Rydberg blockade on a 12-site patch of the triangular lattice, at detuning Δ = −1

12 atoms sit on a triangular grid of spacing 1 (dots are empty):
   1   2   3
 4   5   6   7
   8   9  10
 .  11  12   .
A radius of 1.9 blockades 39 pairs. No such pair may be doubly excited. In units of half the Rabi frequency, H = −Σ σˣᵢ − Δk on the allowed configurations, where k counts excited atoms and Δ = −1. Bound the lowest energy E₀.

Bounds, including those on Hψ/ψ, ⟨k⟩ and the cliques' levels, are rounded outwards (lower ones down, upper ones up). Widths come from the printed bounds.

Keeping the blockade only inside the cliques {1,2,4,5}, {3,6,7,10}, {8,9,11,12} enlarges the space, which can only lower the energy. Each clique is then a superatom whose drive grows as √size, with lowest level −(−1 + √(1 + 4×4))/2 > −1.562, so E₀ ≥ −3×1.562 = −4.686.

Off-diagonal elements are ≤ 0, so E₀ ≥ min Hψ/ψ for any ψ > 0 (Barta). The N(k) configurations with k excitations leave at most F(k) atoms free to be excited. Take ψ = 0.39ᵏ. Then Hψ/ψ (last column) is lowest for an excited set that leaves the most free:
k | N | such a set | its free atoms | F | −k/0.39 + k − 0.39F ≥
0 | 1 | {} | {1…12} | 12 | −4.68
1 | 12 | {1} | {3,7,9,10,11,12} | 6 | −3.91
2 | 27 | {1,3} | {9,11,12} | 3 | −4.3
3 | 12 | {1,3,9} | {} | 0 | −4.7
So this ψ gives E₀ ≥ −4.70. From above, ψ = 0.35ᵏ weights the rows by N×0.1225ᵏ ≈ 1, 1.47, 0.405, 0.0221. The unrounded weights give ⟨k⟩ ≥ 0.809, so E₀ ≤ −(−1 + 2/0.35)⟨k⟩ ≤ −3.81.

Now let ψ be any function of k. Barta gives E₀ ≥ −4.24 if every ratio r(k) = ψ(k+1)/ψ(k) has F(k)r(k) ≤ 4.24 + k − k/r(k−1). Rounding each down:
  r(0) = 4.24/12 → 0.353
  r(1) = (4.24 + 1 − 1/0.353)/6 → 0.401
  r(2) = (4.24 + 2 − 2/0.401)/3 → 0.417
and finally 4.24 + 3 − 3/0.417 ≈ 0.046 ≥ 0. This is a tridiagonal eigenproblem with squared off-diagonals (k+1)F(k) = 12, 12, 9. Rayleigh's upper bound replaces F(k) by its mean (k+1)N(k+1)/N(k), giving 12, 2²×27/12 ≈ 9.00, 3²×12/27 ≈ 4.00.

Barta's and Rayleigh's bounds, each optimized separately, with parameters counted after symmetry and widths relative to the 3.8948 that driving provably gains:
  ψ(k), from the two tridiagonal eigenvalues (3 parameters): [−4.2363, −3.8388], 10%
  a factor per excited atom (3 parameters): [−4.6847, −3.8837], 21%
  × a function of k (5 parameters): [−4.0349, −3.8906], 3.7%
  × a factor per free atom (8 parameters): [−3.9154, −3.8946], 0.53%
  × pair factors at distance 2 in the blockade graph (12 parameters): [−3.8964, −3.8948], 0.041%
  eigenvector (all 52 configurations): [−3.8949, −3.8948]

Eigenvectors also give E₀ ≥ −3.6921 at Δ = −1.25 and −4.116 at −0.75. By concavity in Δ, the ground state's ⟨k⟩ lies between 4(3.8948 − 3.6921) = 0.8108 and 4(4.116 − 3.8948) = 0.8848.